Bazley's bounds for two electrons on a sphere, with truncated Coulomb repulsion

Two electrons on the surface of a sphere in ℝ³ have H = −½(∇₁² + ∇₂²) + V, with V = 20/(1 + r) along the chord r, for unit radius. E is the lowest level of symmetry ³P°, whose states are functions of r times z₁ − z₂.

Bounds are rounded outwards (lower ones down, upper ones up). Gaps come from the printed numbers.

Write the state as f(r) times the free state with orbital momenta 0 and 1. On f, H = 1 + K + V, and means ⟨…⟩ have the weight r³ on [0, 2]. Here Krᵏ = ¼k(k + 4) rᵏ − k(k + 2) rᵏ⁻², so Kr² = −8 + 3r² and Kr⁴ = −24r² + 8r⁴. ⟨Krᵏ⟩ = 0 and ⟨r⟩ = 8/5 give ⟨r²⟩ = 8/3, ⟨r³⟩ = 32/7, ⟨r⁴⟩ = 8, ⟨r⁵⟩ = 128/9, ⟨r⁶⟩ = 128/5, ⟨r⁷⟩ = 512/11, ⟨r⁸⟩ = 256/3 and ⟨r⁹⟩ = 2048/13.

K has eigenfunctions f₀ = 1, f₁ = 1 − (3/8)r² and f₂ = 1 − r² + (5/24)r⁴, at 0, 3 and 8, and ⟨f₁²⟩ = ⟨1 − (3/4)r² + (9/64)r⁴⟩ = 1 − 2 + 9/8 = 1/8 and ⟨f₂²⟩ = ⟨1 − 2r² + (17/12)r⁴ − (5/12)r⁶ + (25/576)r⁸⟩ = 1 − 16/3 + 34/3 − 32/3 + 100/27 = 1/27. If P projects on the first n, Schwarz's inequality gives Bazley's V ≥ P(PV⁻¹P)⁻¹P. K plus this smaller operator is an n × n matrix with all other levels untouched, so its levels are lower bounds. V⁻¹ = (1 + r)/20 needs
⟨f₀|1 + r|f₀⟩ = ⟨1 + r⟩ = 1 + 8/5 = 13/5
⟨f₀|1 + r|f₁⟩ = ⟨1 + r − (3/8)r² − (3/8)r³⟩ = 1 + 8/5 − 1 − 12/7 = −4/35
⟨f₁|1 + r|f₁⟩ = ⟨1 + r − (3/4)r² − (3/4)r³ + (9/64)r⁴ + (9/64)r⁵⟩ = 83/280
⟨f₀|1 + r|f₂⟩ = ⟨1 + r − r² − r³ + (5/24)r⁴ + (5/24)r⁵⟩ = −8/945
⟨f₁|1 + r|f₂⟩ = ⟨1 + r − (11/8)r² − (11/8)r³ + (7/12)r⁴ + (7/12)r⁵ − (5/64)r⁶ − (5/64)r⁷⟩ = −268/10395
⟨f₂|1 + r|f₂⟩ = ⟨1 + r − 2r² − 2r³ + (17/12)r⁴ + (17/12)r⁵ − (5/12)r⁶ − (5/12)r⁷ + (25/576)r⁸ + (25/576)r⁹⟩ = 11621/135135.
Normalized, V⁻¹ ≈ [[0.1300, −0.01616, −0.002199], [−0.01616, 0.1186, −0.01895], [−0.002199, −0.01895, 0.1161]], which is inverted before rounding.
n = 1 gives the level 20/(13/5) ≈ 7.692, but f₁ stays at 3, so only E − 1 ≥ 3.
For n = 2, inverting and adding K gives [[7.8249, 1.0666], [1.0666, 11.5791]], with lowest eigenvalue 9.702 − √(1.8771² + 1.0666²) ≈ 7.543 < 8, so E − 1 ≥ 7.543.
For n = 3, inverting and adding K gives [[7.8373, 1.1213, 0.3315], [1.1213, 11.8199, 1.4606], [0.3315, 1.4606, 16.8584]], with lowest eigenvalue 7.543 < 15, so E − 1 ≥ 7.543.

Rayleigh–Ritz in the same functions gives upper bounds. Here are the bounds on E − 1, with gaps relative to V's shift of this level, about 7.54.
n | lower | upper | gap
1 | 3.000 | 7.841 | 64%
2 | 7.54304 | 7.54336 | 0.0042%
4 | 7.543066 | 7.543085 | 0.00025%
8 | 7.54307722 | 7.54307819 | 1.3×10⁻⁵%
16 | 7.543078037 | 7.543078063 | 3.4×10⁻⁷%
32 | 7.54307806148 | 7.54307806194 | 6.1×10⁻⁹%
Altogether 8.54307806148 ≤ E ≤ 8.54307806194.